Is the CCSD density matrix that of any state? HSO⁺ with O–S–H at 135°, (8e, 7o)

The model geometry is Cs, with these bond lengths in Å: S–O 1.45; S–H 1.40. Angle: H–S–O 104°. From there the angle O–S–H is set to 135°. H is the Coulomb Hamiltonian of 8 electrons in the 7 natural orbitals of a ¹A′ CASSCF/def2-SVP solution, with 8 inner orbitals (7 a′, 1 a″) kept full. This finite model is defined by its integrals in double precision, and its lower bounds say nothing about the continuum.

Orbitals (Cs labels; main atomic weights; outer means beyond the valence shells):
1 (a′): mixed; O 2s 59%, S 3s 15%
2 (a′): on O; O 2p 81%, S 3p 12%
3 (a′): σ(S–O); O 2p 72%, S 3p 18%
4 (a″): π(S–O); O 2p 58%, S 3p 40%
5 (a″): π*(S–O); S 3p 55%, O 2p 40%
6 (a′): σ*(S–O); S 3p 32%, O 2p 23%, S 3s 14%, non-valence 19%
7 (a′): partly outer

The determinant Φ with occupations |2222000⟩ lies at −472.3033 hartree. E is H's lowest singlet eigenvalue, in millihartree (mEh) from there, and −E will be called the correlation energy. Which positivity conditions do the CCSD moments break, and does that take the CCSD energy below E?

Energy bounds are rounded outwards (lower ones down, upper ones up), and the Hartree–Fock, MP2, CCSD and CCSD(T) energies towards E. The bounds' gaps, and the percentages that follow, come from the printed numbers.

⟨H⟩ is linear in the one- and two-electron density matrices (the moments), so its minimum under conditions that every state obeys is a lower bound, here certified in interval arithmetic. The minimizing moments are called the optimum. With annihilators a, occupations n = a†a and their total N, ⟨B†B⟩ ≥ 0 for any linear combination B of monomials aa (D), a†a† (Q) or a†a (G). For aaa (T1) or a†aa (T2), the three-electron terms cancel in ⟨B†B + BB†⟩ ≥ 0. The moments are spin-invariant, and obey the sum rules ⟨X(N − 8)⟩ = ⟨XS_z⟩ = 0 for X = 1 or a†a.

Full CI (260 ¹A′ functions) gives a state Ψ with the leading weights |2222000⟩ 0.925, |2220200⟩ 0.030, |2211110⟩ 0.014, |2121101⟩ 0.0081, |2202020⟩ 0.0063, |2112011⟩ 0.0056. Ψ proves E ≤ −140.830 and is numerically exact, so a lower bound's gap to that is its own slack. MP2, CCSD (iterated from the CISD amplitudes) and CCSD(T) are floating-point values for the same H, on the restricted Hartree–Fock solution that Φ relaxes to. Its HOMO–LUMO gap is 0.68 hartree. In mEh from Φ, it lies at −0.888, MP2 at −142.601, CCSD at −138.638 and CCSD(T) at −139.180.

The CCSD moments are symmetrized matrix elements between its left (Λ) and right states. They obey the sum rules and give its energy, but since the two states differ, squares need not be positive. Like the optima, they are uncertified. In this selection, n with no arrow counts both spins, and S is an orbital's spin.
rounded mean of | Ψ | CCSD | DQG+T1+T2 | DQG
n₁ | 1.995 | 1.995 | 1.995 | 1.993
n₂ | 1.976 | 1.977 | 1.975 | 1.973
n₃ | 1.962 | 1.964 | 1.961 | 1.958
n₄ | 1.912 | 1.916 | 1.911 | 1.902
n₅ | 0.093 | 0.089 | 0.094 | 0.106
n₆ | 0.038 | 0.036 | 0.039 | 0.042
n₇ | 0.023 | 0.022 | 0.024 | 0.026
a†₅↑a†₅↓a₄↓a₄↑ | −0.173 | −0.170 | −0.172 | −0.188
a†₆↑a†₆↓a₃↓a₃↑ | −0.083 | −0.082 | −0.085 | −0.090
a†₇↑a†₇↓a₂↓a₂↑ | −0.058 | −0.057 | −0.059 | −0.069
S₄·S₅ | −0.015 | −0.014 | −0.014 | −0.013
S₃·S₆ | −0.014 | −0.013 | −0.013 | −0.013

An eigenvalue is the least value of a condition's mean square over B with coefficients of norm 1. For the CCSD moments:
condition | eigenvalue | its operator B
D | −0.00022 | 0.70 a₆↓a₅↑ − 0.70 a₆↑a₅↓ + …
Q | −0.00027 | 0.91 a†₄↑a†₄↓ − 0.35 a†₃↑a†₃↓ + 0.16 a†₅↑a†₅↓ − 0.12 a†₂↑a†₂↓ + …
G | −0.00024 | 0.52 a†₄↑a₅↑ − 0.52 a†₄↓a₅↓ − 0.45 a†₃↑a₆↑ + 0.45 a†₃↓a₆↓ − 0.12 a†₂↑a₇↑ + …
T1 | −0.00017 | 0.85 a₅↓a₅↑a₁↑ − 0.38 a₆↓a₆↑a₁↑ − 0.18 a₇↓a₇↑a₁↑ − 0.16 a₅↓a₅↑a₃↑ + 0.14 a₄↓a₄↑a₁↑ + …
T2 | −0.00062 | 0.48 n₅↑a₄↑ + 0.40 n₅↓a₄↑ + 0.30 a†₆↑a₅↑a₃↑ − 0.24 a†₄↓a₅↓a₅↑ + 0.22 n₆↑a₄↑ + …

CCSD violates D, for example on orbitals 3 [σ(S–O)], 4 [π(S–O)], 5 [π*(S–O)] and 6 [σ*(S–O)]. Take B₁ = a₄↑a₃↑ and B₂ = a₆↑a₅↑.
rounded mean of | Ψ | CCSD
B₁†B₁ = n₃↑n₄↑ | 0.94011 | 0.94167
B₂†B₂ = n₅↑n₆↑ | 0.00337 | 0.00179
B₁†B₂ = a†₃↑a†₄↑a₆↑a₅↑ | 0.04434 | 0.04183
In the last column the cross term's size exceeds the Cauchy–Schwarz limit √(0.94167×0.00179) = 0.04106. For B = B₁ − 21B₂, ⟨B†B⟩ = 0.94167 + 441×0.00179 − 42×0.04183 = −0.02580, against 0.56400 in Ψ.

CCSD violates Q, for example on orbitals 3 [σ(S–O)], 4 [π(S–O)] and 5 [π*(S–O)]. Take B₁ = a†₅↑a†₅↓, B₂ = a†₄↑a†₄↓ and B₃ = a†₃↑a†₃↓.
rounded mean of | Ψ | CCSD
B₁†B₁ = (1−n₅↑)(1−n₅↓) = 1 − n₅↑ − n₅↓ + n₅↑n₅↓ | 0.94165 | 0.94385
B₂†B₂ = (1−n₄↑)(1−n₄↓) = 1 − n₄↑ − n₄↓ + n₄↑n₄↓ | 0.03246 | 0.03069
B₃†B₃ = (1−n₃↑)(1−n₃↓) = 1 − n₃↑ − n₃↓ + n₃↑n₃↓ | 0.00813 | 0.00729
B₁†B₂ = a₅↓a₅↑a†₄↑a†₄↓ = a†₄↑a†₄↓a₅↓a₅↑ | −0.17253 | −0.17009
B₁†B₃ = a₅↓a₅↑a†₃↑a†₃↓ = a†₃↑a†₃↓a₅↓a₅↑ | −0.02002 | −0.01973
B₂†B₃ = a₄↓a₄↑a†₃↑a†₃↓ = a†₃↑a†₃↓a₄↓a₄↑ | 0.00491 | 0.00497
For B = 2B₁ + 11B₂ − 2B₃, the last column gives ⟨B†B⟩ = 4×0.94385 + 121×0.03069 + 4×0.00729 − 44×0.17009 + 8×0.01973 − 44×0.00497 = −0.02675, against 0.07958 in Ψ.

CCSD violates G, for example on orbitals 3 [σ(S–O)], 4 [π(S–O)], 5 [π*(S–O)] and 6 [σ*(S–O)]. Take B₁ = a†₆↑a₄↓, B₂ = a†₅↑a₃↓ and B₃ = a†₄↑a₆↓.
rounded mean of | Ψ | CCSD
B₁†B₁ = n₄↓(1−n₆↑) = n₄↓ − n₄↓n₆↑ | 0.94321 | 0.94480
B₂†B₂ = n₃↓(1−n₅↑) = n₃↓ − n₃↓n₅↑ | 0.94117 | 0.94285
B₃†B₃ = (1−n₄↑)n₆↓ = n₆↓ − n₄↑n₆↓ | 0.00656 | 0.00509
B₁†B₂ = a†₄↓a₆↑a†₅↑a₃↓ = −a†₄↓a†₅↑a₆↑a₃↓ | 0.00246 | 0.00250
B₁†B₃ = a†₄↓a₆↑a†₄↑a₆↓ = −a†₄↑a†₄↓a₆↓a₆↑ | 0.01683 | 0.01690
B₂†B₃ = a†₃↓a₅↑a†₄↑a₆↓ = a†₃↓a†₄↑a₆↓a₅↑ | 0.07034 | 0.06818
For B = B₁ + 3B₂ − 41B₃, the last column gives ⟨B†B⟩ = 0.94480 + 9×0.94285 + 1681×0.00509 + 6×0.00250 − 82×0.01690 − 246×0.06818 = −0.15634, against 1.77216 in Ψ.

CCSD violates T1, for example on orbitals 1 [mixed], 3 [σ(S–O)], 4 [π(S–O)], 5 [π*(S–O)] and 6 [σ*(S–O)]. Take B₁ = a₄↑a₃↓a₁↑, B₂ = a₄↓a₃↑a₁↑, B₃ = a₆↑a₅↓a₁↑ and B₄ = a₆↓a₅↑a₁↑ (braces are anticommutators).
rounded mean of | Ψ | CCSD
{B₁†, B₁} = n₁↑n₃↓n₄↑ + (1−n₁↑)(1−n₃↓)(1−n₄↑) = 1 − n₁↑ − n₃↓ − n₄↑ + n₁↑n₃↓ + n₁↑n₄↑ + n₃↓n₄↑ | 0.941681 | 0.943335
{B₂†, B₂} = n₁↑n₃↑n₄↓ + (1−n₁↑)(1−n₃↑)(1−n₄↓) | 0.941475 | 0.943134
{B₃†, B₃} = n₁↑n₅↓n₆↑ + (1−n₁↑)(1−n₅↓)(1−n₆↑) | 0.007114 | 0.005690
{B₄†, B₄} = n₁↑n₅↑n₆↓ + (1−n₁↑)(1−n₅↑)(1−n₆↓) | 0.007112 | 0.005685
{B₁†, B₂} = [n₁↑ + (1−n₁↑)]a†₃↓a†₄↑a₄↓a₃↑ = a†₃↓a†₄↑a₄↓a₃↑ | −0.003618 | −0.003725
{B₁†, B₃} = [n₁↑ + (1−n₁↑)]a†₃↓a†₄↑a₆↑a₅↓ = a†₃↓a†₄↑a₆↑a₅↓ | −0.026002 | −0.026350
{B₁†, B₄} = [n₁↑ + (1−n₁↑)]a†₃↓a†₄↑a₆↓a₅↑ = a†₃↓a†₄↑a₆↓a₅↑ | 0.070340 | 0.068181
{B₂†, B₃} = [n₁↑ + (1−n₁↑)]a†₃↑a†₄↓a₆↑a₅↓ = a†₃↑a†₄↓a₆↑a₅↓ | 0.070340 | 0.068181
{B₂†, B₄} = [n₁↑ + (1−n₁↑)]a†₃↑a†₄↓a₆↓a₅↑ = a†₃↑a†₄↓a₆↓a₅↑ | −0.026002 | −0.026350
{B₃†, B₄} = [n₁↑ + (1−n₁↑)]a†₅↓a†₆↑a₆↓a₅↑ = a†₅↓a†₆↑a₆↓a₅↑ | −0.003626 | −0.003731
For B = B₁ − B₂ + 10B₃ − 10B₄, the last column gives ⟨B†B + BB†⟩ = 0.943335 + 0.943134 + 100×0.005690 + 100×0.005685 + 2×0.003725 − 20×0.026350 − 20×0.068181 − 20×0.068181 − 20×0.026350 + 200×0.003731 = −0.003621, against 0.184512 in Ψ.

The lower bounds L are:
conditions | L | gap over −E | seconds
DQ | −829.586 | 489% | 0.1
DQG | −148.029 | 5.1% | 0.1
DQG+T1 | −145.521 | 3.3% | 0.3
DQG+T1+T2 | −141.466 | 0.45% | 2.0
Each comes with an identity ⟨H⟩ − L = a sum of squares, which holds for any moments that obey the sum rules. Split by condition, the certificates found give, in mEh:
certificate | moments | D | Q | G | T1 | T2 | rounding | ⟨H⟩ − L
DQ | Ψ | 148.923 | 539.832 | – | – | – | 0.001 | 688.756
DQ | CCSD | 148.715 | 542.232 | – | – | – | 0.001 | 690.948
DQG | Ψ | 0.515 | 0.961 | 5.723 | – | – | 0.000 | 7.199
DQG | CCSD | 0.451 | 0.997 | 7.943 | – | – | 0.000 | 9.391
DQG+T1 | Ψ | 0.140 | 0.413 | 2.680 | 1.457 | – | 0.001 | 4.691
DQG+T1 | CCSD | 0.042 | 0.242 | 5.499 | 1.101 | – | −0.001 | 6.883
DQG+T1+T2 | Ψ | 0.000 | 0.005 | 0.172 | 0.000 | 0.458 | 0.001 | 0.636
DQG+T1+T2 | CCSD | 0.000 | 0.013 | 0.866 | 0.000 | 1.948 | 0.001 | 2.828

CCSD is at least 2.192 mEh above E (about 1.6% of −E), although no state has its moments. CCSD(T) is at least 1.650 mEh above E (about 1.2% of −E). Only DQG+T1+T2 shows that MP2 is below E, and puts it at least 1.135 mEh below (about 0.81% of −E).